Particular solutions in a convex hexagon

The vertices are A(0, 0), B(2, 0), C(3, 2), D(3, 3), E(1, 2) and F(0, 1), anticlockwise. Enclose the lowest eigenvalues of the continuum −∇² with hard walls.

Bounds are rounded outwards (lower ones down, upper ones up), and the relative error ε is rounded up.

In polar coordinates about a corner, with θ = 0 on the next side and continuous across the polygon, write [ν] = J_ν(2.04r) sin νθ. If ν is a multiple of 180°/angle, this vanishes on both adjacent sides. The sum u of the terms below solves −∇²u = 2.04²u exactly, and is fitted to be small on the walls. Every fit starts from an accurate finite-element estimate of the level.

corner | angle | terms | r, θ at (1.4, 1) | value there
A | 90° | 1.45[2] − 0.04[4] | 1.720, 35.5° | 0.6223
B | 116.57° | 1.95[1.544] + 1.33[3.088] | 1.166, 57.5° | 1.0203
C | 153.43° | 0.04[1.173] + 1.27[2.346] + 0.5[3.519] | 1.887, 122.0° | −0.3811
D | 63.43° | −2.4[2.838] | 2.561, 24.8° | −0.6345
E | 161.57° | 1.35[1.114] − 1.88[2.228] − 0.78[3.342] | 1.077, 66.8° | 0.4595
F | 135° | −0.01[4/3] + 0.28[8/3] | 1.400, 90.0° | −0.0904

side | u at its midpoint, corner by corner | proved bound on its size along the side
AB | 0.1944 + 0.6412 − 0.9256 + 0.0833 = −0.0067 | 0.020
BC | −0.1310 − 0.6723 + 0.8672 − 0.0619 = 0.0020 | 0.0040
CD | −0.172 + 0.027 + 0.087 + 0.049 = −0.009 | 0.026
DE | −0.433 + 0.246 + 0.199 − 0.027 = −0.015 | 0.022
EF | 0.426 − 0.225 − 0.154 − 0.037 = 0.010 | 0.030
FA | −0.300 + 0.384 + 0.426 − 0.495 = 0.015 | 0.030

On the disc of radius 0.95 about (1.4, 1), the angular mean of u is 0.996 J₀(2.04r), whose square integrates to 0.996²π×0.95²(J₀² + J₁²), with J₀ = 0.260 and J₁ = 0.580 at the rim. So ‖u‖ ≥ 1.06. Then ε = (wall maximum)√area/‖u‖ ≤ 0.030√5.5/1.06 ≤ 0.067, and Moler–Payne puts a level between 2.04²/(1 ± ε), in [3.90, 4.47]. It is λ₁, since finite elements prove λ₂ ≥ 7.78. Longer sums, with the wavenumber refitted, give:

terms | relative error ε | lower | upper | time
16 | 0.060 | 3.90 | 4.41 | 0.2 s
24 | 0.0036 | 4.150 | 4.181 | 0.3 s
32 | 0.00012 | 4.16485 | 4.16586 | 0.4 s
40 | 1.3×10⁻⁵ | 4.16529 | 4.16541 | 0.5 s
48 | 1.4×10⁻⁶ | 4.165344 | 4.165356 | 0.6 s

With one corner left out and all 32 terms placed at the others, ε is 0.031 without E (ν = 1.114), 0.018 without B (ν = 1.544), 0.018 without F (ν = 4/3), 0.011 without C (ν = 1.173), 0.00051 without A (ν = 2) and 0.00011 without D (ν = 2.838).

Higher levels are enclosed in the same way, and numbered by finite-element bounds on their neighbours.

level | the one before ≤ | the next ≥ | ε, 48 terms | enclosure
2 | 4.17 | 11.7 | 4.6×10⁻⁶ | 7.851828 to 7.851902
3 | 7.86 | 13.0 | 1.6×10⁻⁵ | 11.86412 to 11.86451
4 | 11.9 | 17.1 | 1.5×10⁻⁵ | 13.18986 to 13.19026